The three lowest ¹S levels of H⁻, with the repulsion screened at κ = 2

Two electrons move in continuous space around a fixed nucleus of charge 1. In atomic units,
H = p₁²/2 + p₂²/2 − 1/r₁ − 1/r₂ + exp(−2r₁₂)/r₁₂.
The ¹S sector has L = 0, even parity and symmetry in the positions of 1 and 2. Its continuum starts at E∞ = −0.5, the 1s energy of H. Enclose its lowest levels E₁ ≤ E₂ ≤ E₃, relative to the binding energies Bₖ = E∞ − Eₖ, taking the bound on E₄ from a homotopy.

Bounds and the final ranges are rounded outwards (lower ends down, upper ends up), but Ritz values along the path to the nearest. Gaps, shortfalls and margins come from the printed numbers, unless stated otherwise.

The start. Dropping exp(−2r₁₂)/r₁₂ leaves the hydrogenic H(0), whose lowest ¹S levels are at least −1.00000 (1s²), −0.62500 (1s2s), −0.55556 (1s3s), −0.53125 (1s4s), −0.52000 (1s5s), −0.51389 (1s6s) and −0.51021 (1s7s).

The homotopy. H(t) = H(0) + t × exp(−2r₁₂)/r₁₂ increases with t, so a lower bound on a level holds for all later t. Each step picks a t at which level j is still under the known bound ρ on level j + 1, and bounds level j by Temple's inequality, Eⱼ ≥ ⟨H⟩ − σ²/(ρ − ⟨H⟩), for a function of 95 terms with variance σ². It starts from H(0)'s level 7, and rounds each bound down:
t | known | ⟨H(t)⟩ | σ² | new
1 | E₇ ≥ −0.51021 | −0.512279 | 3.05e-6 | E₆ ≥ −0.51376
1 | E₆ ≥ −0.51376 | −0.517190 | 8.25e-6 | E₅ ≥ −0.5196
1 | E₅ ≥ −0.5196 | −0.525895 | 2.72e-5 | E₄ ≥ −0.53022
So the index falls from 7 to 4, and that level's Ritz value at t = 1 is −0.52987.

The lowest Ritz values along the path, in the homotopy's space of 95 terms:
t | E₁ | E₂ | E₃ | E₄ | E₅
0 | −1.00000 | −0.62500 | −0.55556 | −0.53125 | −0.52000
0.25 | −0.98155 | −0.62174 | −0.55462 | −0.53086 | −0.51980
0.5 | −0.96507 | −0.61883 | −0.55377 | −0.53050 | −0.51962
0.75 | −0.95027 | −0.61624 | −0.55299 | −0.53017 | −0.51945
1 | −0.93693 | −0.61391 | −0.55228 | −0.52987 | −0.51929

Temple and Lehmann. Take the bound on E₄ as ρ = −0.53022. No level lies between E₃ and ρ, so (H − E₃)(H + 0.53022) ≥ 0. Any ψ with ⟨H⟩ < −0.53022 and variance σ² then gives E₃ ≥ ⟨H⟩ − σ²/(−0.53022 − ⟨H⟩). Temple's bound uses the third Rayleigh–Ritz function, and Lehmann's the function that maximizes the right-hand side, among
ψ = P(Ω) exp(−r₁ − 0.17r₂) + P(Ω − 2) exp(−1.5r₁ − 1.5r₂) + (1 ↔ 2),
where each P(n) is any polynomial of degree n in r₁, r₂, r₁₂ (absent for n < 0). The table gives the Ritz upper bound, that function's variance, the two lower bounds, and the gap from Lehmann to Ritz.
Ω | terms | Ritz | σ² | Temple | Lehmann | gap/B₃ | seconds
1 | 4 | −0.113 | 0.174 | – | – | – | 0.05
2 | 11 | −0.5385 | 0.00359 | −0.98 | −0.559 | 0.39 | 0.08
3 | 23 | −0.5473 | 0.00759 | −1.00 | −0.5553 | 0.15 | 0.1
4 | 42 | −0.5512 | 0.00309 | −0.70 | −0.5533 | 0.040 | 0.2
5 | 69 | −0.55212 | 7.20e-4 | −0.585 | −0.55286 | 0.014 | 0.5
6 | 106 | −0.55226 | 1.14e-4 | −0.5575 | −0.55263 | 0.0071 | 1
7 | 154 | −0.55228 | 1.80e-5 | −0.55310 | −0.55241 | 0.0025 | 2
Up to Ω = 1 the Ritz value exceeds −0.53022, so no lower bound is given. At Ω = 3, by the unrounded values, Lehmann gives up about 0.0067 in ⟨H⟩ to cut σ² from 0.00759 to 1.52e-4. Interval arithmetic certifies −0.55241 ≤ E₃ ≤ −0.55228, and the upper bound gives the scale B₃ ≈ 0.05228.

A certificate of 12 terms:
ψ = (1 − 0.475r₂ − 0.00369r₂r₁₂ + 0.00394r₂³ + 0.00266r₂²r₁₂ − 0.00112r₂r₁₂² − 0.000174r₂³r₁₂ + 0.0000817r₂²r₁₂²) exp(−r₁ − 0.17r₂) + (0.573 + 0.731r₁₂ + 0.798r₂r₁₂ − 0.327r₁₂²) exp(−1.5r₁ − 1.5r₂) + (1 ↔ 2)
has ⟨H⟩ ≈ −0.53931 and σ² ≈ 1.30e-4. Subtracting 1.30e-4/0.00909 gives E₃ ≥ −0.5537, which is 0.027 B₃ short of the upper bound. Refitting without each term in turn, with unrounded coefficients, multiplies the shortfall by 5.6, 6.5, 1.0, 3.7, 1.3, 1.2, 3.7, 2.3, 1.4, 1.9, 1.4, 1.5.

Uncertified moments of three trial functions for E₃, where a cusp is the mean logarithmic slope of ψ at contact:
function | Ritz, Ω = 3 | Lehmann, Ω = 3 | Ritz, Ω = 7
⟨r₁⟩ = ⟨r₂⟩ | 9.935 | 13.02 | 7.916
⟨r₁₂⟩ | 18.44 | 24.58 | 14.42
⟨1/r₁₂⟩ | 0.07706 | 0.04543 | 0.09783
cusp in r₁ (Kato's value: −1) | −1.005 | −1.000 | −0.9982
cusp in r₁₂ (Kato's value: 0.5) | 0.176 | 0.296 | 0.492

Level 2. The lower bound on E₃, rounded down, now serves as ρ = −0.5525, with
ψ = P(Ω) exp(−r₁ − 0.72r₂) + P(Ω − 2) exp(−1.5r₁ − 1.5r₂) + (1 ↔ 2).
Ω | terms | Ritz | σ² | Temple | Lehmann | gap/B₂ | seconds
1 | 4 | −0.55348 | 0.112 | −115 | −0.97 | 3.7 | 0.03
2 | 11 | −0.61078 | 0.0105 | −0.80 | −0.669 | 0.51 | 0.06
3 | 23 | −0.61361 | 0.00203 | −0.647 | −0.625 | 0.10 | 0.1
4 | 42 | −0.61389 | 3.41e-4 | −0.6195 | −0.6160 | 0.019 | 0.3
5 | 69 | −0.61391 | 4.99e-5 | −0.61473 | −0.61426 | 0.0031 | 0.7
6 | 106 | −0.613918 | 6.53e-6 | −0.61403 | −0.613968 | 4.4e-4 | 2
7 | 154 | −0.6139185 | 1.11e-6 | −0.613937 | −0.6139278 | 8.2e-5 | 3
At Ω = 2, by the unrounded values, Lehmann gives up about 0.0014 in ⟨H⟩ to cut σ² from 0.0105 to 0.00338. So −0.6139278 ≤ E₂ ≤ −0.6139185, and the upper bound gives the scale B₂ ≈ 0.1139.

A certificate of 11 terms:
ψ = (r₂ + r₁₂ − 0.47r₂² − 0.66r₁r₁₂ + 0.15r₁r₂r₁₂ − 0.013r₂⁴ + 0.0068r₁r₂³ − 0.016r₁r₂²r₁₂) exp(−r₁ − 0.72r₂) + (1.8 + 0.95r₂ − 0.44r₁₂²) exp(−1.5r₁ − 1.5r₂) + (1 ↔ 2)
has ⟨H⟩ ≈ −0.6130 and σ² ≈ 7.95e-4. Subtracting 7.95e-4/0.0605 gives E₂ ≥ −0.627, which is 0.11 B₂ short of the upper bound. Refitted without each term in turn, the shortfall grows by factors of 2.7, 4.5, 2.5, 2.9, 2.1, 4.6, 1.3, 1.6, 5.4, 1.5, 2.6. With so few terms the bound is still weaker than H(0)'s −0.62500.

What mattered for E₂. With the space at Ω = 6 restricted in one way at a time, the unrounded bounds lie this far from the unrounded Ritz value at Ω = 7, in units of B₂:
restriction | terms | Ritz above | Lehmann below
full space | 106 | 1.5e-6 | 4.3e-4
without exp(−1.5r₁ − 1.5r₂) | 84 | 4.3e-5 | 0.0058
no r₁₂ in P | 37 | 0.0060 | 0.047
even powers of r₁₂ in P | 64 | 0.0019 | 0.045
P linear in r₁₂ | 64 | 6.7e-4 | 0.036
P quadratic in r₁₂ | 83 | 1.1e-4 | 0.018

Level 1. The lower bound on E₂, rounded down, now serves as ρ = −0.614, with
ψ = P(Ω) exp(−r₁ − r₂) + P(Ω − 2) exp(−2.2r₁ − 2.2r₂) + (1 ↔ 2).
Ω | terms | Ritz | σ² | Temple | Lehmann | gap/B₁ | seconds
0 | 1 | −0.92 | 0.111 | −1.29 | −1.29 | 0.85 | 0.02
1 | 3 | −0.934 | 0.0324 | −1.04 | −0.979 | 0.10 | 0.02
2 | 8 | −0.936 | 0.0124 | −0.975 | −0.950 | 0.032 | 0.05
3 | 16 | −0.9368 | 0.00332 | −0.948 | −0.9405 | 0.0085 | 0.08
5 | 47 | −0.93694 | 9.50e-5 | −0.93724 | −0.93705 | 2.5e-4 | 0.3
7 | 104 | −0.93694598 | 1.69e-6 | −0.9369513 | −0.9369483 | 5.3e-6 | 1
9 | 195 | −0.936946029 | 1.45e-7 | −0.93694648 | −0.93694623 | 4.6e-7 | 5
So −0.93694623 ≤ E₁ ≤ −0.936946029, and the upper bound gives the scale B₁ ≈ 0.4369.

A certificate of 10 terms:
ψ = (1 + 0.458r₁₂ − 0.125r₁₂² + 0.014r₂³ + 0.0182r₁₂³ − 0.00106r₁₂⁴) exp(−r₁ − r₂) + (0.573r₂³ + 0.594r₁r₂r₁₂ − 1.13r₂r₁₂² + 0.29r₁₂³) exp(−2.2r₁ − 2.2r₂) + (1 ↔ 2)
has ⟨H⟩ ≈ −0.93595 and σ² ≈ 8.21e-4. Subtracting 8.21e-4/0.32195 gives E₁ ≥ −0.9386, which is 0.0038 B₁ short of the upper bound. Refitted without each term in turn, the shortfall grows by factors of 48, 34, 4.5, 1.3, 1.8, 1.3, 2.9, 2.4, 2.5, 1.9.

Where the slack in E₁ is. By quadrature, each range of the larger distance holds these shares of the Ritz function's probability and variance:
max(r₁, r₂) | probability at Ω = 7 | σ² at Ω = 2 | σ² at Ω = 7
below 0.5 | 0.4% | 20.0% | 20.7%
0.5 to 1 | 6.6% | 45.2% | 16.3%
1 to 2 | 42.1% | 29.7% | 27.5%
2 to 6 | 50.7% | 5.0% | 34.3%
above 6 | 0.2% | 0.1% | 1.2%

What the starting level buys:
start at t = 0 | steps in t | E₄ ≥ | margin over E₃'s upper bound, in B₃
E₄ ≥ −0.53125 | none | −0.53125 | 0.40
E₅ ≥ −0.52 | 1 | −0.53042 | 0.42
E₆ ≥ −0.51389 | 1, 1 | −0.53027 | 0.42
E₇ ≥ −0.51021 | 1, 1, 1 | −0.53022 | 0.42

What follows. One unit of energy is about 27.211 eV, and the approximate values come from the lower ends. The last 2 columns show how far each lower bound falls short of the best upper one, divided by that level's scale.
k | Bₖ | ≈ Bₖ in eV | H(0) | Lehmann
1 | 0.436946029 to 0.436946230 | 11.9 | 0.14 | 4.6e-7
2 | 0.1139185 to 0.1139278 | 3.10 | 0.097 | 8.2e-5
3 | 0.05228 to 0.05241 | 1.42 | 0.063 | 0.0025
The fourth ¹S level is bound by at most 0.031.